Replacing the long-range repulsion in a C₁₂H₁₂ non-Kekulé diradical with one square by a short-range lower bound

The molecule is C₁₂H₁₂, with the SMILES [CH2]C=C(C=C)C1=CC=C1C([CH2])=C. Its 12 carbons, numbered in that order, have one π orbital each, and the 12 bonds are 1–2–3–4–5, 6–7–8–9–10–11, 3–6, 6–9 and 10–12. The Hamiltonian is H = −t Σ hᵢⱼ + U Σ nᵢ↑nᵢ↓ + Σ Vᵢⱼ(nᵢ − 1)(nⱼ − 1), where hᵢⱼ = Σσ (c†ᵢσ cⱼσ + h.c.) hops along a bond. Here t = 2.4 eV and U = 11.26 eV. The geometry is idealized as flat, with bonds of 1.4 Å, regular rings, radial bonds from the rings and 120° angles in the chains; 1–2–3–6, 2–3–4–5, 2–3–6–7 and 6–9–10–11 are trans. The last sum has each pair of atoms once. At r Å apart, Vᵢⱼ is Ohno's form U/√(1 + (Ur/14.4)²) rounded to 0.01 eV, which at the shortest distances gives 7.59 eV at 1.40 Å, 6.11 eV at 1.98 Å and 5.25 eV at 2.425 Å.

E₀ is the lowest energy of this finite Pariser–Parr–Pople model with 12 π electrons. How much of the repulsion can a short-range model keep, while staying below it as an operator?

Bounds are rounded outwards (lower ones down, upper ones up), and the uniform repulsion W is rounded down. Errors come from the printed numbers.

Up to one-body terms the repulsion is ½Σᵢⱼ Vᵢⱼnᵢnⱼ, with Vᵢᵢ = U. Some of its rows are:
atom 1: 11.26, 7.59, 5.25, 4.68, 3.28, 3.67, 2.79, 2.50, 3.08, 2.99, 2.35, 3.61
atom 2: 7.59, 11.26, 7.59, 5.25, 3.67, 5.25, 3.60, 3.24, 4.30, 4.06, 2.96, 4.89
atom 3: 5.25, 7.59, 11.26, 7.59, 5.25, 7.59, 4.99, 3.98, 4.99, 3.98, 2.93, 4.06
atom 4: 4.68, 5.25, 7.59, 11.26, 7.59, 5.25, 4.30, 3.24, 3.60, 2.93, 2.32, 2.96
atom 5: 3.28, 3.67, 5.25, 7.59, 11.26, 4.68, 4.70, 3.31, 3.30, 2.61, 2.15, 2.49
atom 6: 3.67, 5.25, 7.59, 5.25, 4.68, 11.26, 7.59, 6.11, 7.59, 4.99, 3.60, 4.30

Put xᵢ = nᵢ − 1, so that Σxᵢ = 0; all eigenvalues below are on such neutral vectors. If V − W is positive semidefinite on them, dropping ½x·(V − W)x can only lower the energy. This is Onsager's argument, and it leaves the repulsion W and a one-body potential. The simpler model's ground state, tried in the full H, also gives an upper bound. A uniform on-site W can be as large as V's least eigenvalue, 1.615 eV, whose charge pattern is (0.07, −0.20, 0.42, −0.19, 0.05, −0.50, 0.25, −0.25, 0.48, −0.33, 0.10, 0.12). With W = 1.61 eV, the dropped term's mean in H's numerical ground state is spread over V's eigenvectors as follows.

eigenvalue v | ⟨x²⟩ along it | ½(v − 1.61)⟨x²⟩
1.615 | 0.6237 | 0.002
2.093 | 0.5936 | 0.143
2.614 | 0.5080 | 0.255
3.277 | 0.5940 | 0.495
3.907 | 0.4673 | 0.537
4.577 | 0.3297 | 0.489
5.641 | 0.2478 | 0.499
6.909 | 0.2627 | 0.696
9.690 | 0.0873 | 0.353
14.190 | 0.0914 | 0.575
18.560 | 0.0548 | 0.464

A small semidefinite program then chooses, for each of three ranges, a W that is positive semidefinite on neutral vectors and makes that mean nearly least, and V − W ⪰ 0 is checked exactly after rounding. The longest-ranged W is not shown. The table has each entry where some W isn't 0.

atom or pair | V | W on-site | W up to one bond
1 | 11.26 | 5.11 | 5.87
2 | 11.26 | 0.99 | 4.09
3 | 11.26 | 1.72 | 3.76
4 | 11.26 | 0.93 | 5.21
5 | 11.26 | 4.93 | 6.01
6 | 11.26 | 1.49 | 2.91
7 | 11.26 | 1.80 | 4.09
8 | 11.26 | 2.58 | 4.31
9 | 11.26 | 1.17 | 3.67
10 | 11.26 | 0.24 | 4.02
11 | 11.26 | 5.16 | 5.86
12 | 11.26 | 5.20 | 4.37
1–2 | 7.59 | 0 | 1.61
2–3 | 7.59 | 0 | 1.25
3–4 | 7.59 | 0 | 1.20
3–6 | 7.59 | 0 | 0.79
4–5 | 7.59 | 0 | 2.37
6–7 | 7.59 | 0 | 0.92
6–9 | 7.59 | 0 | 0.60
7–8 | 7.59 | 0 | 1.23
8–9 | 7.59 | 0 | 0.85
9–10 | 7.59 | 0 | 1.19
10–11 | 7.59 | 0 | 1.47
10–12 | 7.59 | 0 | 1.07

Each interacting model's energy is certified by Barta's inequality in Lieb's cone of spin-reflection-positive states, in about 16 s. The best determinant found, with Sᶻ = 1, gives −22.376 eV, which is 1.388 eV above the last row's upper bound. Errors are measured from that bound, as shares of this correlation energy.

W | largest eigenvalue of V − W | dropped term's mean in H's state | Σ⟨nᵢ↑nᵢ↓⟩ in the simpler model | E₀ ≥ | E₀ ≤ | lower bound's error
none (Hartree) | 18.56 | 7.616 | degenerate | −33.333 | – | 689%
uniform on-site | 16.95 | 4.508 | 2.43 | −29.170 | −22.617 | 389%
on-site | 16.21 | 3.122 | 2.22 | −27.478 | −22.982 | 268%
up to one bond | 11.41 | 1.450 | 2.09 | −25.391 | −23.549 | 117%
up to two bonds | 7.46 | 0.915 | 2.03 | −24.750 | −23.682 | 71%
all of V | 0.00 | 0.000 | 1.93 | −23.765 | −23.764 | –

Cutting V off in the fluctuations x, while keeping the one-body potential, isn't safe. Taking U alone or U and the bonds' Vᵢⱼ as W leaves least eigenvalues of −9.65 and −11.20 eV in V − W, and gives energies of about −13.939 and −31.364 eV, the first of which is above E₀.